The first electron miniband of a nonpolar ZnO/MgZnO superlattice with six layers in 8 nm

At zero in-plane momentum, an electron's envelope u(z) has H = −(d/dz) p (d/dz) + V, with p = (38.1/m) meV nm² for a relative mass m. These model layers repeat without end:

layer | material | d (nm) | V (meV) | m
1 | Mg0.3Zn0.7O | 1 | 420 | 0.3
2 | ZnO | 2 | 0 | 0.24
3 | Mg0.1Zn0.9O | 1.5 | 140 | 0.26
4 | Mg0.3Zn0.7O | 1 | 420 | 0.3
5 | ZnO | 2 | 0 | 0.24
6 | Mg0.1Zn0.9O | 0.5 | 140 | 0.26

Enclose miniband 1 for all Bloch vectors, in meV.

All bounds are rounded outwards (lower ones down, upper ones up). Widths, gaps and percentages come from the printed bounds.

A free (Neumann) cut lets u jump, so it can only lower the levels. A hard (Dirichlet) one forces u = 0, and can only raise them. Neither leaves any dependence on the Bloch vector. Cutting all six interfaces leaves boxes with levels V + p(jπ/d)², from j = 0 if free and j = 1 if hard. Here p ≈ 127, 159, 146.54, 127, 159, 146.54 and pπ²/d² ≈ 1253, 392, 643, 1253, 392, 5785. Rounded outwards, the free levels start 0, 0 and the hard ones 392, 392.

Cutting through the middles of layers 1 and 4 leaves two wells.

between layers | lowest free levels ≥ | lowest hard levels ≤
1 and 4 | 90.3, 275.4 | 117.4, 381.9
4 and 1 | 95.4 | 141.1

Sorted, these put miniband 1 in [90.3, 117.4] and miniband 2 above 95.4, which doesn't separate them.

Each level is certified by a count. A layer's solution with end values u and w gives ⟨H − E⟩ = a(u² + w²) − 2buw, where q = √(|E − V|/p), a = pq cot qd and b = pq/sin qd (hyperbolic if E < V). Adding these forms gives an exact Schur complement, a cyclic matrix in which neighbouring interfaces couple by −b (the last by +b if u is antiperiodic). So the levels below E number Σ ⌊qd/π⌋, over layers with E > V, plus that matrix's negative pivots (Wittrick–Williams).

By Floquet theory the bottom of miniband 1 is the first periodic level. At E = 94, with p and q unrounded in the later columns:

layer | E − V | q | qd | a | b
1 | −326 | 1.6022 | 1.602 | 220.690 | 85.452
2 | 94 | 0.7695 | 1.539 | 3.886 | 122.219
3 | −46 | 0.5603 | 0.840 | 119.677 | 87.074
4 | −326 | 1.6022 | 1.602 | 220.690 | 85.452
5 | 94 | 0.7695 | 1.539 | 3.886 | 122.219
6 | −46 | 0.5603 | 0.280 | 300.704 | 289.278

From the interface before layer 1, the diagonal is 521.394, 224.576, 123.563, 340.367, 224.576, 304.590 and the corner entry −289.278. These rounded entries have pivots 521, 211, 52.6, 196, 187, 0.80, of the same signs as the exact ones, so the count is 0 + 0 = 0 and the bottom is above 94.

The top of miniband 1 is the first antiperiodic level. At E = 101.5:

layer | E − V | q | qd | a | b
1 | −318.5 | 1.5836 | 1.584 | 218.808 | 86.182
2 | 101.5 | 0.7996 | 1.599 | −3.608 | 126.989
3 | −38.5 | 0.5126 | 0.769 | 116.224 | 88.692
4 | −318.5 | 1.5836 | 1.584 | 218.808 | 86.182
5 | 101.5 | 0.7996 | 1.599 | −3.608 | 126.989
6 | −38.5 | 0.5126 | 0.256 | 299.466 | 289.893

From the interface before layer 1, the diagonal is 518.274, 215.200, 112.616, 335.032, 215.200, 295.858 and the corner entry 289.893. These rounded entries have pivots 518, 201, 32.3, 91.7, 134, −0.25, of the same signs as the exact ones, so the count is 0 + 1 = 1 and the top is below 101.5.

Bisecting on the same count gives the levels for each choice of cut:

cut at | bottom ≥ | top ≤ | excess over the last row's width | time
every interface | 0 | 392 | 5183% | –
every barrier | 90.3 | 117.4 | 265% | 0.2 s
middle of layer 1 only | 90.7 | 111.4 | 179% | 84 ms on average
middle of layer 2 only | 82.6 | 114.4 | 329% | –
middle of layer 3 only | 78.6 | 110.5 | 330% | –
middle of layer 4 only | 93.12 | 101.54 | 13% | –
middle of layer 5 only | 90.1 | 102.7 | 70% | –
middle of layer 6 only | 65.6 | 104.1 | 419% | –
no cut | 94.07 | 101.49 | – | 68 ms

The free cut in layer 1 loses about 3.4 at the bottom. Adding γu² just after it and subtracting γu² just before it changes nothing in the uncut crystal, but makes the bound 93.08 at γ = 29, 94.07 at γ = 58 and 84.24 at γ = 120 meV nm. These γ are chosen from the uncut crystal's edge state, as about half, once and twice its p(du/dz)/u ≈ 58.5 there.

With no cut, the bottom is also at most 94.08 and the top at least 101.48, so the width lies in [7.40, 7.42]. Miniband 2 starts in [115.45, 115.46], so the gap above lies in [13.96, 13.98].